Weighted clusters for a Kitaev–Heisenberg-type model on the honeycomb lattice, K = (1, 1), J = 0.3

Spins 1/2 with Pauli matrices σ = (X, Y, Z) sit on the infinite honeycomb lattice. Its 2D cell has four sites (A1 to A4), and A2(1,0) is A2 shifted by (1,0) cells. Each cell's six bonds form two symmetry classes:
class 1, K₁ = 1: x-bonds A1–A2(1,0), A3–A4(−1,0); y-bonds A1–A2, A3–A4 (making chains)
class 2, K₂ = 1: z-bonds A1–A4(0,−1), A2–A3 (making dimers)
H = Σ K σᵞᵢσᵞⱼ + J Σ σᵢ·σⱼ counts each bond once, with J = 0.3. Here γ is the bond's own axis. Bound the ground-state energy per site, e.

Bounds are rounded outwards (lower ones down, upper ones up). Unless stated otherwise, gaps and percentages come from the printed numbers.

Let k₁, k₂ be the means of ⟨σᵞσᵞ⟩ over each class and c₁, c₂ those of ⟨σ·σ⟩ over each class. Then e = k₁ + 0.5 k₂ + 0.3 c₁ + 0.15 c₂. A symmetry that permutes the bonds' axes permutes X, Y and Z with them, by a rotation that includes time reversal if the permutation is odd. One bond is diagonal in Bell states, with levels −1.9, −0.7, 1.3, 1.3. Term by term, e ≥ −(3/2) × 1.9 = −2.8500.

Any state bounds e from above. These repeat a unit along the given cell vectors, perhaps with commuting or disjoint gates on top, so that interval arithmetic can evaluate them on the infinite lattice.
optimized unit | repeated by | e ≤
four unentangled spins | (1,0) (0,1) | −0.95 + 10⁻⁶
four spins with 6 commuting gates exp(−iθSᶻSᶻ), one a bond, in local axes | (1,0) (0,1) | −1.3261
one 16-site cluster | (2,1) (2,−1) | −1.3099
one 16-site cluster joined by four 4-site gates | (2,0) (0,2) | −1.3754

For Anderson's cluster bound, spread one cell's total couplings, 4 for k₁, 2 for k₂, 1.2 for c₁ and 0.6 for c₂, over the matching terms in a cluster, to make an operator W. Averaged over its symmetry copies, ⟨W⟩ = 4e in the ground state, so e ≥ λ/4 for its lowest eigenvalue λ. The weights can be tuned, and other terms added with weights that cancel over equivalent places, since neither changes that average. These are six of 41 clusters tried with tuned weights, each the best trade-off of bound and simplicity in its size range, except IV, picked as a weaker contrast:
I, A1 with its three neighbours: A1, A4(0,−1), A2, A2(1,0)
II, A1 with two of its three neighbours and four further sites: A1, A2, A2(1,0), A3, A3(1,0), A1(1,0), A1(−1,0)
III, A1 with its three neighbours and five further sites: A1, A4(0,−1), A2, A2(1,0), A3, A3(1,0), A4, A1(1,0), A1(−1,0)
IV, a hexagon with four of its six neighbours: A1, A2, A3, A4, A3(1,0), A2(1,0), A1(1,0), A1(−1,0), A4(1,0), A4(−1,0)
V, A1 with its three neighbours and seven further sites: A1, A4(0,−1), A2, A2(1,0), A3, A3(1,0), A4, A3(0,−1), A3(1,−1), A1(1,0), A1(−1,0)
VI, A1 with its three neighbours and eight further sites: A1, A4(0,−1), A2, A2(1,0), A3, A3(1,0), A4, A3(0,−1), A3(1,−1), A1(1,0), A1(−1,0), A1(0,1)

The table has certified lower bounds on e, with the number of free weights in brackets. The gap is from a row's best bound to the best trial state's energy, relative to that energy's magnitude, 1.3754.
cluster | sites | bonds by class | equal weights | tuned weights | added pair terms | added four-site terms | gap | seconds
I | 4 | 2+1 | −1.6048 | none free | none free | none free | 17% | <0.1
II | 7 | 4+2 | −1.5772 | −1.5684 (2) | −1.5245 (14) | −1.5217 (33) | 11% | 0.4
III | 9 | 6+3 | −1.6389 | −1.5339 (6) | −1.4982 (31) | not run | 8.9% | 2
IV | 10 | 8+2 | −1.5632 | −1.5514 (2) | −1.5103 (15) | not run | 9.8% | 0.6
V | 11 | 8+3 | −1.5650 | −1.4947 (8) | −1.4598 (55) | not run | 6.1% | 9
VI | 12 | 8+4 | −1.5366 | −1.4895 (10) | −1.4517 (69) | not run | 5.5% | 15
On VI, tuned weights close 29% of the gap from −1.5366 and added pair terms 23%. The 9 sites of III beat the 10 of IV by 0.0121.

Number the sites of VI from 1 to 12. Each row's terms share its weight evenly.
for | terms | equal weight | mean in a ground state of that W | tuned weight
k₁ | 1–3, 1–4 | 1 | −0.429 | 2.11
k₁ | 2–8, 2–9 | 1 | −0.604 | 0.45
k₁ | 3–11, 4–10 | 1 | −0.647 | 0.85
k₁ | 5–7, 6–7 | 1 | −0.482 | 0.59
k₂ | 1–2 | 0.5 | −0.465 | 0.82
k₂ | 3–5, 4–6 | 1 | −0.566 | 1.03
k₂ | 7–12 | 0.5 | −0.700 | 0.15
c₁ | 1–3, 1–4 | 0.3 | −1.360 | 0.66
c₁ | 2–8, 2–9 | 0.3 | −1.872 | 0.25
c₁ | 3–11, 4–10 | 0.3 | −2.010 | 0.24
c₁ | 5–7, 6–7 | 0.3 | −1.525 | 0.05
c₂ | 1–2 | 0.15 | −1.000 | 0.32
c₂ | 3–5, 4–6 | 0.3 | −1.319 | 0.25
c₂ | 7–12 | 0.15 | −1.728 | 0.03
Equal weights let k₁ be −0.647 on 3–11 but −0.429 on the equivalent 1–3. Tuning gives these two terms the weights 0.43 and 1.1, and both means become −0.549 in a mixture of the tuned W's lowest states. With these rounded weights, interval Cholesky factorization proves W ≥ −5.9587, so e ≥ −1.4897. The table's −1.4895 comes from a separate certificate, with the weights tuned to seven decimals.

That optimum still tells apart operators that the lattice makes equivalent. Added terms equalize the sets (a), (b) and (c) in turn, each the best of up to four tried, using 15 of the 59 further free weights.
set | added terms | mean just before its turn | weight
(a) | X₁X₁₂, Y₁Y₁₂ | 0.150 | −0.078
(a) | X₂X₇, Y₂Y₇ | 0.194 | −0.158
(a) | X₅X₈, Y₆Y₉ | 0.236 | 0.056
(a) | X₆X₉, Y₅Y₈ | 0.347 | 0.18
(b) | Z₁Z₅, Z₁Z₆ | 0.286 | −0.018
(b) | Z₁Z₈, Z₁Z₉ | 0.317 | −0.018
(b) | Z₂Z₃, Z₂Z₄ | 0.298 | 0.096
(b) | Z₃Z₇, Z₄Z₇ | 0.270 | −0.317
(b) | Z₆Z₁₀, Z₅Z₁₁ | 0.428 | 0.183
(b) | Z₅Z₁₂, Z₆Z₁₂ | 0.432 | 0.15
(b) | Z₉Z₁₀, Z₈Z₁₁ | 0.351 | −0.076
(c) | X₁X₆, Y₁Y₅ | 0.274 | 0.155
(c) | X₁X₉, Y₁Y₈ | 0.266 | −0.227
(c) | X₂X₄, Y₂Y₃ | 0.285 | −0.004
(c) | X₄X₇, Y₃Y₇ | 0.248 | −0.291
(c) | X₅X₁₁, Y₆Y₁₀ | 0.366 | 0.193
(c) | X₆X₁₂, Y₅Y₁₂ | 0.349 | 0.187
(c) | X₈X₁₁, Y₉Y₁₀ | 0.266 | −0.013
The 14 earlier weights are now 1.834, 0.5, 0.899, 0.767, 0.908, 0.834, 0.258, 0.731, 0.182, 0.247, 0.04, 0.257, 0.272, 0.071. With this rounding, W ≥ −5.9033, so e ≥ −1.4759, a gain of 0.0138. With unrounded weights, the three steps bring 32%, 29% and 39% of the gain. The table's −1.4517 comes from a separate certificate, with all 69 free weights tuned to seven decimals.

The best lower bound is the table's entry for VI with added pair terms, whose certificate isn't printed. So −1.4517 ≤ e ≤ −1.3754, which is 0.4254 to 0.5017 below the unentangled state's −0.95. Diagonalizing 16 sites with periods (2,1) (2,−1) gives an uncertified −1.4386.
uncertified mean | optimum of cluster VI | best trial state | difference × coefficient in e
k₁ | −0.5240 | −0.5293 | −0.0053
k₂ | −0.5144 | −0.4167 | 0.0489
c₁ | −1.5150 | −1.3746 | 0.0421
c₂ | −1.4395 | −1.5034 | −0.0096
The last column adds up to 0.0761, which differs from cluster VI's gap of 0.0763 owing to rounding.

Retuning cluster V, without added terms, at other values of J gives these bounds, beside its uncertified means:
J | e ≥ | k₁ | k₂ | c₁ | c₂
−0.3 | −1.0117 | −0.54 | −0.52 | 0.45 | 0.53
−0.1 | −0.8782 | −0.55 | −0.53 | 0.34 | 0.55
0.1 | −1.0417 | −0.55 | −0.53 | −1.43 | −1.61
0.5 | −1.9532 | −0.54 | −0.52 | −1.51 | −1.57
0.7 | −2.4138 | −0.54 | −0.52 | −1.52 | −1.57
1.1 | −3.3380 | −0.53 | −0.52 | −1.53 | −1.56
Used as a trial state at another J, the original ground state has energy e + (c₁ + 0.5 c₂)(J − 0.3), which can't be below that row's bound. Since e ≤ −1.3754, J = 1.1 gives c₁ + 0.5 c₂ ≥ (−3.3380 + 1.3754)/0.8 ≥ −2.454 and J = 0.1 gives c₁ + 0.5 c₂ ≤ (−1.0417 + 1.3754)/(−0.2) ≤ −1.668.